Casimir bounds for Cu₁₂ as a 12-site fragment of the honeycomb lattice

All 12 sites are Cu²⁺ (s = 1/2). H = Σ J Sᵢ·Sⱼ over 12 bonds (model values, cm⁻¹):
J = 60 on 4–7, 7–10, 8–9, 9–12, 10–11
J = 10 on 1–2, 2–3, 2–5, 4–5, 5–8, 6–7, 8–11
Bound E₀, the lowest of its 4096 energies, by splitting H into solvable pieces.

Bounds are rounded outwards (lower ones down, upper ones up). Gaps, the slack and its shares come from the printed numbers.

If H is a sum of pieces, E₀ is at least the sum of their lowest eigenvalues. S(A) sums the spins on the sites A, so S(A)² = Σ s(s+1) + 2Σ Sᵢ·Sⱼ. Two such spins of sizes a and b, coupled to c (written a ⊗ b → c), have S(A)·S(B) = [c(c+1) − a(a+1) − b(b+1)]/2. Images are under (1 3).

Minimizing each bond, E₀ ≥ −7×10×(1/2)×(1/2 + 1) − 5×60×(1/2)×(1/2 + 1) = −277.5. That would need S₂·S(1,3,5) = −3×0.75 = −2.25, below its minimum −1.25.

A star is a site with some of its neighbours. A linear program shares the couplings among stars:
  10 S₂·S(1,3,5) ≥ −10×(1/2)×(3/2 + 1) = −12.5
  10 S₇·S(4,6,10) ≥ −10×(1/2)×(3/2 + 1) = −12.5
  10 S₅·S(4,8) ≥ −10×(1/2)×(1 + 1) = −10
  50 S₇·S(4,10) ≥ −50×(1/2)×(1 + 1) = −50
  60 S₉·S(8,12) ≥ −60×(1/2)×(1 + 1) = −60
  10 S₁₁·S(8,10) ≥ −10×(1/2)×(1 + 1) = −10
  50 S₁₀·S₁₁ ≥ −50×(1/2)×(1/2 + 1) = −37.5
Pairs in several pieces get their full J: 50 + 10 = 60 on 4–7, 7–10, 10–11. So E₀ ≥ −12.5 − 12.5 − 10 − 50 − 60 − 10 − 37.5 = −192.5.

Any state's mean energy bounds E₀ from above. A collinear state with 2, 4, 6, 8, 10, 12 down satisfies every bond and gives −5×15 − 7×2.5 = −92.5. In a coupled state Sᵢ acts as gᵢS(A) (projection theorem), with g = 1 at first. Joining A to B adds the energy K times the product S(A)·S(B), where K = Σ J gᵢgⱼ over the bonds between them:
  Align S(1,3,5) to 3/2: g = 1/3.
  Align S(2,6) to 1: g = 1/2.
  Align S(8,12) to 1: g = 1/2.
  S₁₀ with S₁₁, 1/2 ⊗ 1/2 → 0: product (0 − 0.75 − 0.75)/2 = −0.75, K = 60, energy −45.
  S(8,12) with S₉, 1 ⊗ 1/2 → 1/2: product (0.75 − 2 − 0.75)/2 = −1, K = 2×60×(1/2) = 60, energy −60; g scales by (2 − 1)/0.75 = 4/3 and −1/3.
  S₄ with S₇, 1/2 ⊗ 1/2 → 0: product (0 − 0.75 − 0.75)/2 = −0.75, K = 60, energy −45.
  S(1,3,5) with S(2,6), 3/2 ⊗ 1 → 1/2: product (0.75 − 3.75 − 2)/2 = −2.5, K = 3×10×(1/3)×(1/2) = 5, energy −12.5; g scales by (3.75 − 2.5)/0.75 = 5/3 and −2/3.
  S(1,2,3,5,6) with S(8,9,12), 1/2 ⊗ 1/2 → 0: product (0 − 0.75 − 0.75)/2 = −0.75, K = 10×(5/9)×(2/3) = 100/27, energy −25/9.
So E₀ ≤ −2×45 − 60 − 12.5 − 25/9 = −2975/18, with S = 0.

method | certified E₀ | relative gap to −175.043
12 bonds | ≥ −277.50 | 59%
+ 20 stars | ≥ −192.50 | 10%
+ mixtures of S(A)², S(B)², S(A)·S(B) on pairs, ≤ 6 connected sites, stars or bicliques (0.2 s) | ≥ −192.50 | 10%
SDP, ⟨O†O⟩ ≥ 0 for O linear in the spins (56 moments, <0.1 s) | ≥ −277.51 | 59%
SDP, O quadratic (1136 moments, 0.9 s) | ≥ −175.110 | 0.038%
collinear | ≤ −92.50 | 47%
coupled | ≤ −165.27 | 5.6%
diagonalization (blocks ≤ 297, <0.1 s) | −175.044 to −175.043 | 0

Uncertified ⟨Sᵢ·Sⱼ⟩, averaged over images, in the ground state (coupled state in brackets): −0.463 (−0.417) on 1–2, −0.271 (−0.417) on 2–5, −0.132 (0.000) on 4–5, −0.659 (−0.750) on 4–7, −0.465 (−0.278) on 5–8, −0.099 (0.000) on 6–7, −0.262 (0.000) on 7–10, −0.444 (−0.500) on 8–9, −0.095 (0.000) on 8–11, −0.551 (−0.500) on 9–12, −0.670 (−0.750) on 10–11. The last split's slack, −175.043 + 192.5 = 17.457, divides among its pieces by how far their means in that state (from unrounded correlations) exceed their minima:
piece | mean | minimum | share with images
10 S₅·S(4,8) | −6.0 | −10 | 23%
50 S₁₀·S₁₁ | −33.5 | −37.5 | 23%
50 S₇·S(4,10) | −46.1 | −50 | 22%
10 S₁₁·S(8,10) | −7.64 | −10 | 14%
10 S₇·S(4,6,10) | −10.2 | −12.5 | 13%
10 S₂·S(1,3,5) | −11.97 | −12.5 | 3%
60 S₉·S(8,12) | −59.69 | −60 | 2%

Diagonalization finds S = 0 for the ground state. It puts other total spins, led by 1, above −174.758, so at least 0.285 cm⁻¹ higher.